Replacing the long-range repulsion in a 12-dot piece of the triangular lattice by a short-range lower bound

The dots, with one orbital each, lie on a triangular grid:

   1   2   3       4   5
 6       7   8   9  10
              11  12

The 18 nearest-neighbour bonds are 1–2–3, 4–5, 7–8–9–10, 11–12, 1–6, 2–7, 3–7, 3–8, 4–9, 4–10, 5–10, 8–11, 9–11, 9–12 and 10–12. The Hamiltonian is H = −t Σ hᵢⱼ + U Σ nᵢ↑nᵢ↓ + Σ Vᵢⱼnᵢnⱼ, where hᵢⱼ = Σσ (c†ᵢσ cⱼσ + h.c.) hops along a bond. Here t = 1 and U = 8, so energies are in units of t. The last sum has each pair of dots once. At r spacings apart, Vᵢⱼ is 2/r rounded to 0.01.

E₀ is the lowest energy of this finite extended Hubbard model with three electrons. How much of the repulsion can a short-range model keep, while staying below it as an operator?

Bounds are rounded outwards (lower ones down, upper ones up), and the uniform repulsion W is rounded down. Errors come from the printed numbers.

Up to one-body terms the repulsion is ½Σᵢⱼ Vᵢⱼnᵢnⱼ, with Vᵢᵢ = U. Some of its rows are:
dot 1: 8.00, 2.00, 1.00, 0.50, 0.40, 2.00, 1.15, 0.76, 0.55, 0.44, 0.58, 0.46
dot 2: 2.00, 8.00, 2.00, 0.67, 0.50, 1.15, 2.00, 1.15, 0.76, 0.55, 0.76, 0.58
dot 3: 1.00, 2.00, 8.00, 1.00, 0.67, 0.76, 2.00, 2.00, 1.15, 0.76, 1.00, 0.76
dot 4: 0.50, 0.67, 1.00, 8.00, 2.00, 0.44, 0.76, 1.15, 2.00, 2.00, 1.00, 1.15
dot 5: 0.40, 0.50, 0.67, 2.00, 8.00, 0.36, 0.55, 0.76, 1.15, 2.00, 0.76, 1.00
dot 6: 2.00, 1.15, 0.76, 0.44, 0.36, 8.00, 1.00, 0.67, 0.50, 0.40, 0.55, 0.44

Put xᵢ = nᵢ − ρᵢ, with ρ = (0.23, 0.32, 0.19, 0.27, 0.21, 0.1, 0.21, 0.22, 0.37, 0.36, 0.25, 0.27) rounded from the density of H's numerical ground state, so that Σxᵢ = 0; all eigenvalues below are on such neutral vectors. If V − W is positive semidefinite on them, dropping ½x·(V − W)x can only lower the energy. This is Onsager's argument, and it leaves the repulsion W and a one-body potential. The simpler model's ground state, tried in the full H, also gives an upper bound. A uniform on-site W can be as large as V's least eigenvalue, 5.201, whose charge pattern is (0.21, −0.38, 0.30, −0.21, 0.11, −0.10, 0.29, −0.56, 0.42, −0.04, 0.17, −0.22). With W = 5.2, the dropped term's mean in H's numerical ground state is spread over V's eigenvectors as follows.

eigenvalue v | ⟨x²⟩ along it | ½(v − 5.2)⟨x²⟩
5.201 | 0.2544 | 0.0001
5.385 | 0.2876 | 0.027
5.485 | 0.2692 | 0.038
5.757 | 0.2519 | 0.070
5.941 | 0.1996 | 0.074
6.174 | 0.2147 | 0.105
6.362 | 0.2369 | 0.138
6.757 | 0.2082 | 0.162
8.045 | 0.1632 | 0.232
9.022 | 0.1336 | 0.255
11.606 | 0.0515 | 0.165

A small semidefinite program then chooses, for each of three ranges, a W that is positive semidefinite on neutral vectors and makes that mean nearly least, and V − W ⪰ 0 is checked exactly after rounding. The longest-ranged W is not shown. The table has each entry where some W isn't 0.

dot or pair | V | W on-site | W up to one bond
1 | 8.00 | 5.57 | 6.95
2 | 8.00 | 4.81 | 6.30
3 | 8.00 | 5.78 | 6.45
4 | 8.00 | 5.54 | 6.74
5 | 8.00 | 5.56 | 7.11
6 | 8.00 | 5.56 | 7.05
7 | 8.00 | 5.85 | 6.35
8 | 8.00 | 4.61 | 6.37
9 | 8.00 | 5.08 | 6.19
10 | 8.00 | 5.32 | 6.80
11 | 8.00 | 5.49 | 6.37
12 | 8.00 | 5.36 | 6.54
1–2 | 2.00 | 0 | 0.72
1–6 | 2.00 | 0 | 1.11
2–3 | 2.00 | 0 | 0.66
2–7 | 2.00 | 0 | 0.50
3–7 | 2.00 | 0 | 0.58
3–8 | 2.00 | 0 | 0.64
4–5 | 2.00 | 0 | 1.03
4–9 | 2.00 | 0 | 0.58
4–10 | 2.00 | 0 | 0.91
5–10 | 2.00 | 0 | 1.06
7–8 | 2.00 | 0 | 0.67
8–9 | 2.00 | 0 | 0.51
8–11 | 2.00 | 0 | 0.66
9–10 | 2.00 | 0 | 0.60
9–11 | 2.00 | 0 | 0.52
9–12 | 2.00 | 0 | 0.47
10–12 | 2.00 | 0 | 0.73
11–12 | 2.00 | 0 | 0.69

Each interacting model's energy is certified by Cholesky factorization in every spin sector, in about 0.05 s. The best determinant found gives −5.173, which is 0.428 above the last row's upper bound. Errors are measured from that bound, as shares of this correlation energy.

W | largest eigenvalue of V − W | dropped term's mean in H's state | Σ⟨nᵢ↑nᵢ↓⟩ in the simpler model | E₀ ≥ | E₀ ≤ | lower bound's error
none (Hartree) | 11.61 | 7.170 | 0.25 | −13.632 | −2.475 | 1876%
uniform on-site | 6.41 | 1.266 | 0.04 | −7.005 | −5.392 | 328%
on-site | 6.23 | 1.103 | 0.05 | −6.821 | −5.432 | 285%
up to one bond | 3.14 | 0.263 | 0.04 | −5.880 | −5.581 | 65%
up to two bonds | 1.16 | 0.098 | 0.04 | −5.703 | −5.598 | 24%
all of V | 0.00 | 0.000 | 0.04 | −5.602 | −5.601 | –

Cutting V off in the fluctuations x, while keeping the one-body potential, isn't safe. Taking U alone or U and the bonds' Vᵢⱼ as W leaves least eigenvalues of −2.80 and −3.07 in V − W, and gives energies of about −3.744 and −5.323, both above E₀.